Choosing N-representability conditions beyond P, Q and G: two empty orbitals and four lone pairs of difluorosilylene with its Si–F3 bond stretched to 3.80 Å

Difluorosilylene (F₂Si, SMILES F[Si]F, with its heavy atoms numbered from the left), with its Si–F3 bond stretched from 1.62 to 3.80 Å. It lies in the xy plane. We keep 8 electrons in 6 localized RHF/6-31G orbitals, and freeze the other 24. Filled in the mean field: 1 = s(Si), 2 = p(F3), 3 = pz(F3), 4 = p′(F3). Empty: 5 = pz(Si), 6 = p(Si).

H = Σ h_pq E_pq + ½ Σ (pq|rs)(E_pq E_rs − δ_qr E_ps), where E_pq = a_p†a_q + b_p†b_q, and a and b annihilate up and down electrons. Our bounds are for this finite model, defined by these rounded integrals, with h_pq = h_qp, (pq|rs) = (qp|rs) = (rs|pq) and all others zero. All energies are in millihartree.
h11 = −1969, h22 = −4400, h33 = −4399, h44 = −4029, h55 = −1611, h66 = −1929, h14 = 35, h16 = −135, h26 = −17, h35 = 70, h46 = −812
(11|11) = 452, (11|22) = 136, (11|33) = 136, (11|44) = 162, (11|55) = 377, (11|66) = 354, (22|22) = 877, (22|33) = 790, (22|44) = 701, (22|55) = 134, (22|66) = 212, (33|33) = 876, (33|44) = 701, (33|55) = 135, (33|66) = 212, (44|44) = 692, (44|55) = 156, (44|66) = 234, (55|55) = 372, (55|66) = 313, (66|66) = 340
(14|14) = 7, (15|15) = 77, (16|16) = 70, (23|23) = 43, (24|24) = 37, (26|26) = 5, (34|34) = 37, (35|35) = 1, (36|36) = 5, (45|45) = 2, (46|46) = 82, (56|56) = 18
(11|14) = 4, (11|16) = 4, (11|26) = −1, (11|35) = 4, (11|46) = −65, (22|14) = −5, (22|16) = 22, (22|26) = 4, (22|35) = −17, (22|46) = 192, (33|14) = −5, (33|16) = 22, (33|26) = 4, (33|35) = −19, (33|46) = 192, (44|14) = −5, (44|16) = 22, (44|26) = 3, (44|35) = −14, (44|46) = 180, (55|16) = −1, (55|26) = −1, (55|35) = 4, (55|46) = −53, (66|14) = 1, (66|16) = −1, (66|35) = 1, (66|46) = −32
(13|15) = 1, (14|16) = −21, (14|46) = −1, (15|34) = −1, (15|45) = −2, (15|56) = −2, (16|46) = 5, (23|25) = −1, (24|26) = 13, (26|46) = 1, (34|36) = 13, (34|45) = −1, (34|56) = −1, (35|46) = −6, (45|56) = −6

How cheaply can we bound the energy E of the lowest singlet to within 0.15? The variational 2-RDM (two-electron reduced density matrix) lower bound, or bootstrap, is a semidefinite program. Its unknowns are the one- and two-body moments (expectation values), and it minimizes ⟨H⟩ under conditions that the true state meets. The moments that it finds, the minimizer, need not be those of any state. They can be taken real, and averaged over spin rotations and the changes of orbitals' signs that leave H unchanged. We start with the sum rules ⟨N⟩ = 8, ⟨E_pq N⟩ = 8⟨E_pq⟩ and ⟨S²⟩ = 0, and with ⟨O†O⟩ ≥ 0 for every O that removes two electrons (the P condition), adds two (Q) or moves one (G). At each step we try further conditions, going on to larger ones, up to a limit, if none gains much. We shortlist them by their results, and from that list keep the cheapest that meets the target, or else the cheapest that gains at least half as much as the best.

For orbital 1, say, α1 = a1†a1, β1 = b1†b1, α1′ = 1 − α1, n1 = E11, m1 = 2 − n1, S1 is its spin, and z1, s1 and d1 project on zero, single and double occupation. A configuration lists the number of electrons in each orbital. The upper bound comes from a trial state, here the lowest singlet eigenvector, at −16484.529. Its main configurations, with their weights rounded down, are 222200 69.5%, 222101 18.6%, 222002 7.1%, 221210 1.6%, 022220 1.0%, 221111 0.56%. Numbers are computed in floating point unless they are called proved. Proved bounds are rounded outwards. Unproved energies and gains can be off by 1 in their last digit, as we round them so that they add up. Working uses the printed numbers, an expectation value given without working uses the unrounded moments, and a 0 may be a small number rounded.

Step 1. P, Q and G give −16486.484, which leaves a gap of 1.955. We show a few of the moments, rounded, in units of 10⁻⁴. We mostly pick ones that differ a lot from the trial state's, or that a test below depends on.
moment | meaning | trial state | minimizer
n5 | electrons in pz(Si) | 535 | 1162
z1 | s(Si) empty | 188 | 241
m4n5 | holes in p′(F3) times electrons in pz(Si) | 181 | 997
S1·S4 | spin correlation of s(Si) and p′(F3) | −29 | −97
S4·S5 | spin correlation of p′(F3) and pz(Si) | 0 | −312
E51² | a pair from s(Si) to pz(Si) | −2399 | −2462
E61² | a pair from s(Si) to p(Si) | −1024 | −1468
Against the trial state, the minimizer changes the terms of H that move no electrons by −1.17. Among the others, it saves most on moving a pair from s(Si) to p(Si) (−3.10).
With K = n5 + n6 electrons excited, ⟨K(K − 1)⟩/⟨K⟩ would be 1 for double excitations alone. It is 0.56 in the trial state and 0.77 in the minimizer, whose excitations come in larger bunches.

Erdahl's T1 condition is ⟨O†O + OO†⟩ ≥ 0 for any sum O of products of three annihilators. The three-body terms cancel. T2 is like T1, but for products of a creator followed by two annihilators. The negative eigenvalues of the whole T1 matrix, over spin orbitals, add up to −901 in those units, with most weight on products of the orbitals 156 (24%), 155 (15%), 446 (15%) and 166 (11%). Those of T2 add up to −4314, led by 4†15 (11%), 1†16 (7%), 1†14 (7%) and 5†46 (7%).

To find the numbered tests, we scan thousands of simple inequalities at the minimizer, and pick a few that it breaks, favouring short ones with a large estimated gain. For contrast, we sometimes add one that it meets.

(1) The spin of s(Si) can't pair fully with pz(F3) and p′(F3) at once. They have spin j ≤ 1, and its product with a spin ½ is at least −(j + 1)/2. So S1·(S3 + S4) ≥ −s1.
⟨s1 + S1·S3 + S1·S4⟩ = 46 + (−17) + (−97) = −68, which is impossible. The trial state gives 10.4.

(2) X = α1′ + α4′ − β1′ takes integer values, so X(X − 1) ≥ 0.
⟨½X(X − 1)⟩ = ⟨β1′ − α1′β1′ + α1′α4′ − β1′α4′⟩ = 264 − 241 + 127 − 192 = −42, which is impossible. The trial state gives 0.7.

Braces limit O to some orbitals. Three sets in braces give the orbitals for each of O's three factors. Doublet or quartet limits O to that spin. We can ask that a few orbitals have a positive reduced density matrix, with only the electron numbers and spins that the other orbitals can complete. Its higher moments are new unknowns, shared with any other condition on those orbitals.
A condition's cost is its number of Lagrange multipliers: one for an equation or inequality, and r(r + 1)/2 for each spin block with r rows, which makes 2034 for P, Q and G. Its least eigenvalue is that of its matrix at the current minimizer, in the moments' units, with a row for each distinct product of operators. Its gain is the rise in the bound when we add it and solve again. A density matrix has a row for each allowed state. Higher moments are chosen to make the least eigenvalue as large as possible, even where kept conditions share them.
To search for good orbitals for a type of condition, we estimate the gains of many choices, solve with up to three of the most promising, and list the best. Other candidates may just take the orbitals of a numbered test. In all we solve with 13 conditions, and list 8.
condition | cost | least eigenvalue | gain
(1) alone | 1 | – | 0.409
density matrix of {1,4} | 15 | −11 | 0.410
(2) for every choice of orbitals | 30 | – | 0.339
quartet T2 on {1,4,6} | 45 | −94 | 0.781
density matrix of {1,3,4} | 91 | −5.3 | 0.616
density matrix of {1,5,6} | 91 | −13 | 1.346
T2 on {1,4}†{1}{1,4,5,6} | 126 | −103 | 0.683
T1 on {1,6}{1,4,5}{1,4,6} | 146 | −129 | 1.066
We keep quartet T2 on {1,4,6}, and the gap falls to 1.174.

Step 2.
moment | meaning | trial state | minimizer
m1n6 | holes in s(Si) times electrons in p(Si) | 344 | 693
n5n6 | electrons in pz(Si) times electrons in p(Si) | 189 | 644
S1·S5 | spin correlation of s(Si) and pz(Si) | 0 | 25
S4·S5 | spin correlation of p′(F3) and pz(Si) | 0 | −114
E61² | a pair from s(Si) to p(Si) | −1024 | −1344
⟨K(K − 1)⟩/⟨K⟩ is 0.75, against 0.56 in the trial state.

The negative eigenvalues of T1 add up to −658, led by 155 (15%), 166 (14%), 446 (13%) and 156 (13%). Those of T2 add up to −3650, led by 4†15 (12%), 5†46 (8%), 6†15 (6%) and 6†45 (6%).

(3) This tests the amplitude for moving an electron from p′(F3) to p(Si) with the T1 operators u = b1a5a6, v = b1a4a5 and w = a4b4a5, writing (u,v) for ⟨u†v + vu†⟩.
(u,u) = ⟨β1α5α6 + β1′α5′α6′⟩ = ⟨β1′ − β1′α5 − β1′α6 + α5α6⟩ = 240 − 211 − 175 + 149 = 3
(v,v) = ⟨β1α4α5 + β1′α4′α5′⟩ = ⟨α5 + β1′α4′ − β1′α5 − α4′α5⟩ = 403 + 125 − 211 − 163 = 154
(w,w) = ⟨α4β4α5 + α4′β4′α5′⟩ = ⟨α5 + α4′β4′ − α4′α5 − β4′α5⟩ = 403 + 684 − 163 − 87 = 837
(u,v) = ⟨a6†a4β1′ − a6†a4α5⟩ = 4 − 63 = −59
(u,w) = ⟨a6†b1†b4a4⟩ = 0
(v,w) = ⟨b4†b1α4′ − b4†b1α5⟩ = −124 − (−8) = −116
For O = 13u + 5v + w, (O,O) = 169(3) + 25(154) + 837 + 130(−59) + 26(0) + 10(−116) = −3636, which is impossible. The trial state gives 231.

(4) The spin of pz(Si) can couple to s(Si) only while that holds one electron, and S1·S5 is −¾ in a singlet and ¼ in a triplet. So S1·S5 ≤ ¼ s1.
⟨¼ s1 − S1·S5⟩ = ¼(43) − 25 = −14.25, which is impossible. The trial state gives 9.6. Mixing in 14.25/23.85 ≈ 60% of the trial state would repair it, so alone it can close at most that much of the gap.

(5) Let T = S1 + S2 + S3, the spin of s(Si), p(F3) and pz(F3), and X = s3 − s1 − s2. If just 3 is singly occupied, X = 1 and a spin is left over, so T² ≥ ¾. Otherwise X ≤ 0. So T² ≥ ¾X.
⟨T² − ¾X⟩ = ⟨(3/2) s1 + (3/2) s2 + 2 S1·S2 + 2 S1·S3 + 2 S2·S3⟩ = (3/2)(43) + (3/2)(12) + 2(0) + 2(−33) + 2(0) = 16.5, so it holds. The trial state gives 72.

We solve with 12 conditions, and list 9.
condition | cost | least eigenvalue | gain
(3) alone | 1 | – | 0.176
(4) alone | 1 | – | 0.055
T1 on {5}{1,4}{4,6} | 34 | −33 | 0.198
doublet T1 on {1}{4,5,6}{4,5,6} | 45 | −80 | 0.370
quartet T2 on {1,3,4} | 45 | −11 | 0.070
T2 on {1,4}†{1}{3,5} | 46 | −45 | 0.162
density matrix of {1,5,6} | 91 | −10 | 0.802
T1 on {1,5,6}{4,5,6}{4,5,6} | 163 | −97 | 0.700
quartet T2 on {1,4,6}†{1,5,6}{4,5,6} | 171 | −56 | 0.317
We keep the density matrix of {1,5,6}, and the gap falls to 0.372.

Step 3.
moment | meaning | trial state | minimizer
S3·S5 | spin correlation of pz(F3) and pz(Si) | −174 | −227
S4·S5 | spin correlation of p′(F3) and pz(Si) | 0 | −28
E64 | an electron from p′(F3) to p(Si) | −3348 | −3255
E64m1 | an electron from p′(F3) to p(Si), times holes in s(Si) | −108 | −183
E64n6 | an electron from p′(F3) to p(Si), times electrons in p(Si) | 1687 | 1626

The negative eigenvalues of T1 add up to −134, led by 156 (38%), 145 (20%), 446 (13%) and 355 (8%). Those of T2 add up to −662, led by 4†15 (12%), 6†46 (8%), 6†15 (8%) and 5†45 (8%).

(6) This tests the amplitude for moving an electron from p′(F3) to p(Si) with the T1 operators u = a1b5a6, v = a1a4b5 and w = a1b4a5.
(u,u) = ⟨α1β5α6 + α1′β5′α6′⟩ = ⟨α1′ − α1′β5 − α1′α6 + β5α6⟩ = 218 − 160 − 96 + 51 = 13
(v,v) = ⟨α1α4β5 + α1′α4′β5′⟩ = ⟨β5 + α1′α4′ − α1′β5 − α4′β5⟩ = 317 + 33 − 160 − 42 = 148
(w,w) = ⟨α1β4α5 + α1′β4′α5′⟩ = ⟨α5 + α1′β4′ − α1′α5 − β4′α5⟩ = 317 + 53 − 158 − 42 = 170
(u,v) = ⟨a6†a4α1′ − a6†a4β5⟩ = −46 − 21 = −67
(u,w) = ⟨a6†b5†b4a5⟩ = 14
(v,w) = ⟨−a4†b5†b4a5⟩ = −18
For O = 17u + 7v − w, (O,O) = 289(13) + 49(148) + 170 + 238(−67) − 34(14) − 14(−18) = −4991, which is impossible. The trial state gives 156.

(7) This tests the amplitude for moving an electron from p(F3) to p′(F3) with the T2 operators u = b6†a4a6, v = b4†a4a6, w = b4†a2a4 and x = b6†a1a6.
(u,u) = ⟨α4α6β6′ + α4′α6′β6⟩ = ⟨α6 − α4′α6 + α4′β6 − α6β6⟩ = 9
(v,v) = ⟨α4β4′α6 + α4′β4α6′⟩ = ⟨α4′ − α4′β4′ − α4′α6 + β4′α6⟩ = 39
(w,w) = ⟨α2α4β4′ + α2′α4′β4⟩ = ⟨β4′ + α2′α4′ − α2′β4′ − α4′β4′⟩ = 994
(x,x) = ⟨α1α6β6′ + α1′α6′β6⟩ = ⟨α6 − α1′α6 + α1′β6 − α6β6⟩ = 964
(u,v) = ⟨b6†b4α4′ − b6†b4α6⟩ = 11
(u,w) = ⟨a6†b4†b6a2⟩ = −110
(u,x) = ⟨a4†a1α6 − a4†a1β6⟩ = −13
(v,w) = ⟨a6†a2α4′ − a6†a2β4′⟩ = 27
(v,x) = ⟨−a4†b6†b4a1⟩ = 129
(w,x) = 0
For O = 12u − 6v + w + x, (O,O) = 144(9) + 36(39) + 994 + 964 − 144(11) + 24(−110) + 24(−13) − 12(27) − 12(129) + 2(0) = −1750, which is impossible. The trial state gives 118.

We solve with 14 conditions, and list 9.
condition | cost | least eigenvalue | gain
(7) alone | 1 | – | 0.021
(6) alone | 1 | – | 0.034
(6) with any coefficients | 6 | −14 | 0.036
doublet T1 on {5}{1,4}{1,6} | 28 | −27 | 0.056
T1 on {5}{1,4}{1,6} | 34 | −27 | 0.056
quartet T2 on {2,4,6} | 45 | −8.5 | 0.009
density matrix of {1,4,6} | 91 | −0.99 | 0.125
T1 on {1,5,6}{4,5,6}{4,5,6} | 163 | −26 | 0.082
quartet T2 on {1,4,6}†{1,5,6}{4,5,6} | 171 | −18 | 0.045
We keep the density matrix of {1,4,6}, and the gap falls to 0.247.

Step 4. The unit is now 10⁻⁵.
moment | meaning | trial state | minimizer
d6 | p(Si) doubly occupied | 8085 | 8217
S2·S6 | spin correlation of p(F3) and p(Si) | −68 | −164
S3·S5 | spin correlation of pz(F3) and pz(Si) | −1743 | −2128
S4·S5 | spin correlation of p′(F3) and pz(Si) | 3 | −130
E64 | an electron from p′(F3) to p(Si) | −33483 | −32896
Against the trial state, the minimizer changes the terms of H that move no electrons by +0.801. Among the others, it saves most on moving an electron from p′(F3) to p(Si) (−0.742), then a pair from s(Si) to p(Si) (−0.383).

The negative eigenvalues of T1 add up to −1123, led by 156 (44%), 145 (19%), 355 (12%) and 446 (6%). Those of T2 add up to −6300, led by 5†56 (8%), 4†15 (8%), 6†15 (8%) and 5†45 (8%).

(8) X = α2′ + α4′ + β6 − α6 takes integer values, so X(X − 1) ≥ 0.
⟨½X(X − 1)⟩ = ⟨α6 + α2′α4′ − α2′α6 + α2′β6 − α4′α6 + α4′β6 − α6β6⟩ = 17881 + 0 − 120 + 11 − 17114 + 7502 − 8217 = −57, which is impossible. The trial state gives 6.1.

We solve with 14 conditions, and list 8.
condition | cost | least eigenvalue | gain
density matrix of {3,5} | 15 | −1.1 | 0.000
T1 on {5}{1,6}{1,4,6} | 42 | −268 | 0.099
quartet T2 on {2,4,6} | 45 | −76 | 0.010
quartet T2 on {1,4,6}†{1,5}{4,5} | 45 | −46 | 0.018
(8) for every choice of orbitals | 60 | – | 0.005
density matrix of {2,4,6} | 91 | −8.7 | 0.011
T2 on {1,4,6}†{5}{1,6} | 99 | −80 | 0.026
T1 on {1,5,6}{4,5,6}{4,5,6} | 163 | −259 | 0.086
We keep T1 on {5}{1,6}{1,4,6}, and the gap falls to 0.148.

T2′ extends T2 by letting each of its two squares add its own single annihilators, on any of the same orbitals, to O.
These four additions cost 269, and meet the target. Leaving out each addition in turn would lose 0.000, 0.519, 0.156 and 0.099. So quartet T2 on {1,4,6}, the costliest that the target can spare, could now be dropped, which would save 45 and leave a gap of 0.148. For comparison, P, Q and G would leave 0.352 with all of T1 at a cost of 2695, or 0.013 with all of T2′ at a cost of 30201.

For the conditions that we kept, the Lagrange multipliers write H as a constant plus terms with nonnegative expectation values (a sum-of-squares certificate, too long to print). Rounding them and the trial state, checking in exact arithmetic and rounding the result outwards proves −16484.677 ≤ E ≤ −16484.528.
Evaluating the certificate in the trial state shows where the remaining gap is, rounded so as to add up: 0.014 in P, 0.042 in Q, 0.039 in G, 0.028 in the density matrix of {1,5,6}, 0.009 in the density matrix of {1,4,6} and 0.016 in T1 on {5}{1,6}{1,4,6}. The other condition has under 0.001.